The Ising ferromagnet in a field on a two-dimensional net with coordination 3 and 4, from its Lee–Yang zeros

The infinite net has sites A, B, C and D in each cell (r₁,r₂). The bonds are A–B, A–D, A–D(−1,−1), B–C, B–C(−1,0), B–C(0,−1), C–D and their translates, where a bare letter means cell 0. Relative to all spins up, each bond of unlike spins has weight u = e^(−2βJ) = 3/5, and each down spin z = e^(−2βh) = 2/3. Bound p = lim (ln Z)/N per site.

Bounds, including that on the zeros' angle, are rounded outwards (lower ones down, upper ones up). Gaps come from the printed numbers.

By Lee and Yang all zeros lie at z = e^(iθ), so p is the mean of g(x) = ½ ln(1/9 + (2/3)x) over x = 2 − 2cos θ in [0, 4], and g's derivatives alternate in sign. The cluster expansion p = Σ bₖzᵏ gives cₖ = ⟨cos kθ⟩ = −k bₖ, and then ⟨x⟩ = 2 − 2c₁, ⟨x²⟩ = 6 − 8c₁ + 2c₂, and so on.

A cell has two sites of coordination 3 and two sites of coordination 4, seven bonds, no triangles and one four-ring. Expanding the density of down spins on Weitz's tree of self-avoiding walks gives, per cell of four sites:
4b₁ = 2u³ + 2u⁴, so c₁ = −108/625
4b₂ = 2u⁴ + 2u⁵ − 2u⁷ − 4u⁸, so c₂ ≈ −0.1458
4b₃ = 2u⁵ + 4u⁶ − 2u⁷ − 4u⁸ − (22/3)u⁹ − 12u¹⁰ + 8u¹¹ + (38/3)u¹², so c₃ ≈ −0.09683
4b₄ = 3u⁶ + 6u⁷ − 2u⁸ − 12u⁹ − 12u¹⁰ − 28u¹¹ − 14u¹² + 72u¹³ + 73u¹⁴ − 38u¹⁵ − 49u¹⁶, so c₄ ≈ −0.06834
4b₅ = 4u⁷ + 12u⁸ − 2u⁹ − 26u¹⁰ − 28u¹¹ − 68u¹² − 66u¹³ + 152u¹⁴ + (1942/5)u¹⁵ + 140u¹⁶ − 492u¹⁷ − 422u¹⁸ + 196u¹⁹ + (1062/5)u²⁰, so c₅ ≈ −0.04395
4b₆ = 5u⁸ + 24u⁹ + 13u¹⁰ − 60u¹¹ − (304/3)u¹² − 164u¹³ − 213u¹⁴ + (1136/3)u¹⁵ + 1300u¹⁶ + 1016u¹⁷ − 1173u¹⁸ − 3412u¹⁹ − 1270u²⁰ + (9838/3)u²¹ + 2429u²² − 1062u²³ − (2971/3)u²⁴, so c₆ ≈ −0.02880
The next cₖ are about −0.0160, −0.00554, 0.00807, 0.0168, 0.0223, 0.0228, 0.0211.

For k = 0, 1, …, the moments mₖ = ⟨xᵏ⟩ begin 1, 1466/625, 2769864/390625, then about 23.6284, 82.6028, 297.026. The means of (4 − x)xᵏ begin 1034/625, 895136/390625, then about 4.73504, 11.9106, 33.3854. These means, and the rules and series below, use the unrounded cₖ.

A Gauss, Radau or Lobatto rule replaces the spectrum by a few weighted nodes with the same moments up to order K, fixing none, one or both ends of x's range as nodes. The others are the roots of a polynomial that is orthogonal under the weight which vanishes at those ends. The rule integrates a Hermite interpolant of g, whose remainder has one sign, so rules with a node at 0 give lower bounds and the others upper bounds.
K = 1: Lobatto gives (517/1250) g(0) + (733/1250) g(4) ≈ −0.4544 + 0.2995, so p ≥ −0.155.
   Gauss gives g(1466/625), so p ≤ 0.258.
K = 2: Radau gives 0.2241 g(0) + 0.7759 g(3.023) ≈ −0.2462 + 0.2927, so p ≥ 0.046.
   Radau gives 0.6327 g(1.385) + 0.3673 g(4) ≈ 0.011 + 0.188, so p ≤ 0.199.
K = 3: Lobatto gives 0.13635 g(0) + 0.57352 g(2.066) + 0.29013 g(4) ≈ −0.150 + 0.114 + 0.148, so p ≥ 0.112.
   Gauss, from the roots of x² − 4.4028x + 3.2363, gives 0.4432 g(0.9326) + 0.5568 g(3.470) ≈ −0.069 + 0.247, so p ≤ 0.178.
K = 4: Radau, from the roots of x² − 5.096x + 5.333, gives 0.08810 g(0) + 0.4458 g(1.471) + 0.4661 g(3.625) ≈ −0.0968 + 0.0196 + 0.2161, so p ≥ 0.138.
   Radau, from the roots of x² − 3.4287x + 1.8871, gives 0.3300 g(0.6887) + 0.44576 g(2.7400) + 0.2242 g(4) ≈ −0.0927 + 0.1474 + 0.1145, so p ≤ 0.170.

Gaps are relative to the last row's midpoint, p ≈ 0.162, and some odd K are skipped.
K | p ≥ | p ≤ | gap/p
5 | 0.150 | 0.166 | 9.9%
6 | 0.1563 | 0.1639 | 4.7%
7 | 0.1591 | 0.1631 | 2.5%
8 | 0.1605 | 0.1626 | 1.3%
10 | 0.16171 | 0.16229 | 0.36%
12 | 0.16203 | 0.16220 | 0.10%
13 | 0.162097 | 0.162185 | 0.054%
These rules and 13 exact moments took 5 s. Up to K = 1 the lower rules don't beat the trivial p ≥ 0. The cluster expansion begins with about 0.1152 + 0.03239 + 0.009563 + 0.003375 ≈ 0.1605. Over a range of z, K = 8 gives:
z | p ≥ | p ≤
1/10 | 0.018042 | 0.018043
1/4 | 0.048336 | 0.048337
1/2 | 0.10994 | 0.11015
2/3 | 0.1605 | 0.1626
3/4 | 0.1884 | 0.1934
9/10 | 0.237 | 0.258

The magnetization is M = ⟨(5/9)/(1/9 + (2/3)x)⟩. That function's derivatives have the opposite signs, so the K = 13 rules swap sides and give 0.5386 ≤ M ≤ 0.5407. The lowest node of the upper rule for p, x = 0.230, proves that zeros come within 0.485 radians of z = 1.